Sobolev-type inequalities for a Coulomb-plus-linear potential in three dimensions

(a) A particle in three dimensions has H = −∇² + V with V = r/2 − 2/r (ħ²/2m = 1). E₀ is its lowest energy with angular momentum ℓ = 2. Bound E₀ from below by integrals over the classically allowed region.
(b) As in (a), with V = r − 2/r.
(c) As in (a), with V = 4r − 2/r.

Bounds are rounded outwards (lower ones down, upper ones up), and integrals are rounded up. Gaps and percentages come from the rounded numbers as printed.

(a) Writing ψ = r²Yf(r), with Y a spherical harmonic, makes f a radial function in 7 dimensions, with ∇²f = f″ + 6f′/r and weight r⁶.

On the line, a well −v binds with energy at most κ², where κ^(2p − 1) = Cₚ∫vᵖ, C₁ = 1/2, C₂ = 3/16 and C₃ = 5/36 (Keller's sharp form of Sobolev's inequality). In the variable ln r, H ≥ μ says that the well r²(μ − V) binds with κ ≤ 5/2. V increases, so for μ = V(R) it is enough that Cₚ∫r^(2p − 1)(μ − V)ᵖ dr over (0, R) is at most (5/2)^(2p − 1).

With r = Rs, μ − V = a(1 − s) + b(1/s − 1), where a = R/2 and b = 2/R. Let Iₚ = ∫r^(2p − 1)(μ − V)ᵖ over (0, R).

I₁ = R²(a/6 + b/2) = R³/12 + R. At R = 2.9, with each term rounded up, that is at most 2.033 + 2.9 = 4.933, within the allowed 5, so E₀ ≥ (1/2)·2.9 − 2/2.9 = 441/580 > 0.760.

I₂ = R⁴(a²/60 + ab/15 + b²/12) = R⁶/240 + R⁴/15 + R²/3. At R = 4.68, with each term rounded up, that is at most 43.78 + 31.99 + 7.31 = 83.08, within the allowed 250/3, so E₀ ≥ (1/2)·4.68 − 2/4.68 = 11189/5850 > 1.912.

I₃ = R⁶(a³/504 + 3a²b/280 + 3ab²/140 + b³/60) = R⁹/4032 + 3R⁷/560 + 3R⁵/70 + 2R³/15. At R = 4.73, with each term rounded up, that is at most 294 + 283.8 + 101.5 + 14.2 = 693.5, within the allowed 5625/8, so E₀ ≥ (1/2)·4.73 − 2/4.73 > 1.942.

Upper bound. The mean energy of any trial state is at least E₀. The state f = e^(−a²r²/2) has ⟨rⁿ⁺²⟩/⟨rⁿ⟩ = (n + 7)/(2a²) and ⟨r⟩ = 16/(5√π·a), and kinetic energy 7a²/2. So ⟨H⟩ = 7a²/2 + 8/(5√π·a) − 32a/(15√π), which has a minimum near a = 0.570, and a = 3/5 gives E₀ ≤ 63/50 + 8/(3√π) − 32/(25√π) < 2.043.

So 1.942 ≤ E₀ ≤ 2.043, a gap of 8.9% of the kinetic energy (1.14). Numerically (uncertified) E₀ ≈ 2.0190. On the same scale the lower bounds 0.760, 1.912 and 1.942 miss it by 110%, 9.4% and 6.8%, and the upper by 2.1%.

(b) With r = Rs, μ − V = a(1 − s) + b(1/s − 1), where a = R and b = 2/R.

I₁ = R²(a/6 + b/2) = R³/6 + R. At R = 2.4, with each term rounded up, that is at most 2.304 + 2.4 = 4.704, within the allowed 5, so E₀ ≥ 2.4 − 2/2.4 = 47/30 > 1.566.

I₂ = R⁴(a²/60 + ab/15 + b²/12) = R⁶/60 + 2R⁴/15 + R²/3. At R = 3.8, with each term rounded up, that is at most 50.19 + 27.81 + 4.82 = 82.82, within the allowed 250/3, so E₀ ≥ 3.8 − 2/3.8 = 311/95 > 3.273.

I₃ = R⁶(a³/504 + 3a²b/280 + 3ab²/140 + b³/60) = R⁹/504 + 3R⁷/140 + 3R⁵/35 + 2R³/15. At R = 3.83, with each term rounded up, that is at most 351.9 + 259.1 + 70.7 + 7.5 = 689.2, within the allowed 5625/8, so E₀ ≥ 3.83 − 2/3.83 > 3.307.

Upper bound. The state f = e^(−a²r²/2) has ⟨rⁿ⁺²⟩/⟨rⁿ⟩ = (n + 7)/(2a²) and ⟨r⟩ = 16/(5√π·a), and kinetic energy 7a²/2. So ⟨H⟩ = 7a²/2 + 16/(5√π·a) − 32a/(15√π), which has a minimum near a = 0.699, and a = 2/3 gives E₀ ≤ 14/9 + 24/(5√π) − 64/(45√π) < 3.462.

So 3.307 ≤ E₀ ≤ 3.462, a gap of 9.0% of the kinetic energy (1.72). Numerically (uncertified) E₀ ≈ 3.4317. On the same scale the lower bounds 1.566, 3.273 and 3.307 miss it by 108%, 9.2% and 7.3%, and the upper by 1.8%.

(c) With r = Rs, μ − V = a(1 − s) + b(1/s − 1), where a = 4R and b = 2/R.

I₁ = R²(a/6 + b/2) = 2R³/3 + R. At R = 1.7, with each term rounded up, that is at most 3.276 + 1.7 = 4.976, within the allowed 5, so E₀ ≥ 4·1.7 − 2/1.7 = 478/85 > 5.62.

I₂ = R⁴(a²/60 + ab/15 + b²/12) = 4R⁶/15 + 8R⁴/15 + R²/3. At R = 2.47, with each term rounded up, that is at most 60.56 + 19.86 + 2.04 = 82.46, within the allowed 250/3, so E₀ ≥ 4·2.47 − 2/2.47 = 56009/6175 > 9.07.

I₃ = R⁶(a³/504 + 3a²b/280 + 3ab²/140 + b³/60) = 8R⁹/63 + 12R⁷/35 + 12R⁵/35 + 2R³/15. At R = 2.48, with each term rounded up, that is at most 450.7 + 197.9 + 32.2 + 2.1 = 682.9, within the allowed 5625/8, so E₀ ≥ 4·2.48 − 2/2.48 = 7063/775 > 9.11.

Upper bound. The state f = e^(−a²r²/2) has ⟨rⁿ⁺²⟩/⟨rⁿ⟩ = (n + 7)/(2a²) and ⟨r⟩ = 16/(5√π·a), and kinetic energy 7a²/2. So ⟨H⟩ = 7a²/2 + 64/(5√π·a) − 32a/(15√π), which has a minimum near a = 1.07, and a = 11/10 gives E₀ ≤ 847/200 + 128/(11√π) − 176/(75√π) < 9.48.

So 9.11 ≤ E₀ ≤ 9.48, a gap of 9.2% of the kinetic energy (4.02). Numerically (uncertified) E₀ ≈ 9.434. On the same scale the lower bounds 5.62, 9.07 and 9.11 miss it by 95%, 9.1% and 8.1%, and the upper by 1.1%.